The curvature of the energy in N for hard-core bosons on a triangular prism

The bonds ⟨ij⟩ are 1–2, 1–3, 1–4, 2–3, 2–5, 3–6, 4–5, 4–6, 5–6. N bosons, at most one to a site, have H = Σ [V nᵢnⱼ − t(bᵢ†bⱼ + bⱼ†bᵢ)]. With E(N) the lowest eigenvalue, is G = E(N + 1) + E(N − 1) − 2E(N) positive?
  (a) N = 4; t = 1; V = 6
  (b) N = 4; t = 2 on 1–4, 2–5, 3–6 and 3 elsewhere; V = 1 on 1–4, 2–5, 3–6 and 8 elsewhere
  (c) N = 4; t = 1; V = −4 on 1–4, 2–5, 3–6 and 3 elsewhere

Bounds are rounded outwards (lower ones down, upper ones up). Percentages come from the rounded numbers as printed.

(a) Take N = 3. No off-diagonal element is positive, so by Perron–Frobenius some ground state is nonnegative and has every symmetry. Up to the site permutations (1 5 3 4 2 6) and (1 2)(4 5), the amplitudes (with their weights) are ψ₁ on 111000 (2), ψ₂ on 110100 (12), ψ₃ on 110001 (6). The weight w counts the configurations that share an amplitude. H is symmetric for the squared norm Σ wψ², and ⟨H⟩ = Σ wψ(Hψ)/Σ wψ². On the amplitudes, H acts as
  (Hψ)₁ = 18ψ₁ − 3ψ₃
  (Hψ)₂ = 9ψ₂ − 2ψ₃
  (Hψ)₃ = −ψ₁ − 4ψ₂ + 4ψ₃
For any positive ψ, the lowest level is a weighted average of the entry-by-entry ratios Hψ/ψ, as the overlap of ψ with that nonnegative ground state shows. So the least ratio is a lower bound (Barta), while ⟨H⟩ is an upper bound. ψ = (6, 9, 29) gives Hψ = (21, 23, 74), with ratios of about 3.5, 2.56, 2.55. The least gives E(3) ≥ 74/29 ≥ 2.5517, and ⟨H⟩ = (252 + 2484 + 12876)/(72 + 972 + 5046) = 2602/1015 ≤ 2.5636.

Take N = 4. The amplitudes (with their weights) are ψ₁ on 111100 (6), ψ₂ on 110110 (3), ψ₃ on 110101 (6). Now
  (Hψ)₁ = 22ψ₁ − 2ψ₃
  (Hψ)₂ = 24ψ₂ − 4ψ₃
  (Hψ)₃ = −2ψ₁ − 2ψ₂ + 16ψ₃
ψ = (10, 16, 37) gives Hψ = (146, 236, 540), with ratios of about 14.6, 14.75, 14.59. The least gives E(4) ≥ 540/37 ≥ 14.5945, and ⟨H⟩ = (8760 + 11328 + 119880)/(600 + 768 + 8214) ≤ 14.6074.

Take N = 5. The amplitudes (with their weights) are ψ₁ on 111110 (6). Now
  (Hψ)₁ = 33ψ₁
So E(5) = 33.

Hence G ≥ 33 + 2.5517 − 2·14.6074 = 6.3369 and G ≤ 33 + 2.5636 − 2·14.5945 = 6.3746, a range of 0.59% of the uncertified numerical value 6.348. So G > 0, and at any chemical potential μ strictly between 12.0557 and 18.3926, E − μN is lower at N = 4 than at 3 or 5.

(b) Take N = 3. Up to the site permutations (1 5 3 4 2 6) and (1 2)(4 5), the amplitudes (with their weights) are ψ₁ on 111000 (2), ψ₂ on 110100 (12), ψ₃ on 110001 (6). Now
  (Hψ)₁ = 24ψ₁ − 6ψ₃
  (Hψ)₂ = ψ₂ − 6ψ₃
  (Hψ)₃ = −2ψ₁ − 12ψ₂ + 4ψ₃
ψ = (7, 28, 34) gives Hψ = (−36, −176, −214), with ratios of about −5.14, −6.29, −6.29. The least gives E(3) ≥ −107/17 ≥ −6.2942, and ⟨H⟩ = (−504 − 59136 − 43656)/(98 + 9408 + 6936) ≤ −6.2824.

Take N = 4. The amplitudes (with their weights) are ψ₁ on 111100 (6), ψ₂ on 110110 (3), ψ₃ on 110101 (6). Now
  (Hψ)₁ = 19ψ₁ − 4ψ₃
  (Hψ)₂ = 18ψ₂ − 12ψ₃
  (Hψ)₃ = −4ψ₁ − 6ψ₂ + 11ψ₃
ψ = (5, 16, 18) gives Hψ = (23, 72, 82), with ratios of about 4.6, 4.5, 4.56. The least gives E(4) ≥ 9/2 = 4.5, and ⟨H⟩ = (690 + 3456 + 8856)/(150 + 768 + 1944) = 2167/477 ≤ 4.5430.

Take N = 5. The amplitudes (with their weights) are ψ₁ on 111110 (6). Now
  (Hψ)₁ = 26ψ₁
So E(5) = 26.

Hence G ≥ 26 − 6.2942 − 2·4.543 = 10.6198 and G ≤ 26 − 6.2824 − 2·4.5 = 10.7176, a range of 0.92% of the numerical value 10.631. So G > 0, and at any chemical potential μ strictly between 10.8372 and 21.457, E − μN is lower at N = 4 than at 3 or 5.

(c) Take N = 3. Up to the site permutations (1 5 3 4 2 6) and (1 2)(4 5), the amplitudes (with their weights) are ψ₁ on 111000 (2), ψ₂ on 110100 (12), ψ₃ on 110001 (6). Now
  (Hψ)₁ = 9ψ₁ − 3ψ₃
  (Hψ)₂ = −4ψ₂ − 2ψ₃
  (Hψ)₃ = −ψ₁ − 4ψ₂ + ψ₃
ψ = (5, 35, 23) gives Hψ = (−24, −186, −122), with ratios of about −4.8, −5.31, −5.30. The least gives E(3) ≥ −186/35 ≥ −5.3143, and ⟨H⟩ = (−240 − 78120 − 16836)/(50 + 14700 + 3174) ≤ −5.3110.

Take N = 4. The amplitudes (with their weights) are ψ₁ on 111100 (6), ψ₂ on 110110 (3), ψ₃ on 110101 (6). Now
  (Hψ)₁ = 3ψ₁ − 2ψ₃
  (Hψ)₂ = −2ψ₂ − 4ψ₃
  (Hψ)₃ = −2ψ₁ − 2ψ₂
ψ = (6, 38, 21) gives Hψ = (−24, −160, −88), with ratios of about −4, −4.21, −4.19. The least gives E(4) ≥ −80/19 ≥ −4.2106, and ⟨H⟩ = (−864 − 18240 − 11088)/(216 + 4332 + 2646) = −5032/1199 ≤ −4.1968.

Take N = 5. The amplitudes (with their weights) are ψ₁ on 111110 (6). Now
  (Hψ)₁ = ψ₁
So E(5) = 1.

Hence G ≥ 1 − 5.3143 − 2·(−4.1968) = 4.0793 and G ≤ 1 − 5.311 − 2·(−4.2106) = 4.1102, a range of 0.76% of the numerical value 4.083. So G > 0, and at any chemical potential μ strictly between 1.1175 and 5.1968, E − μN is lower at N = 4 than at 3 or 5.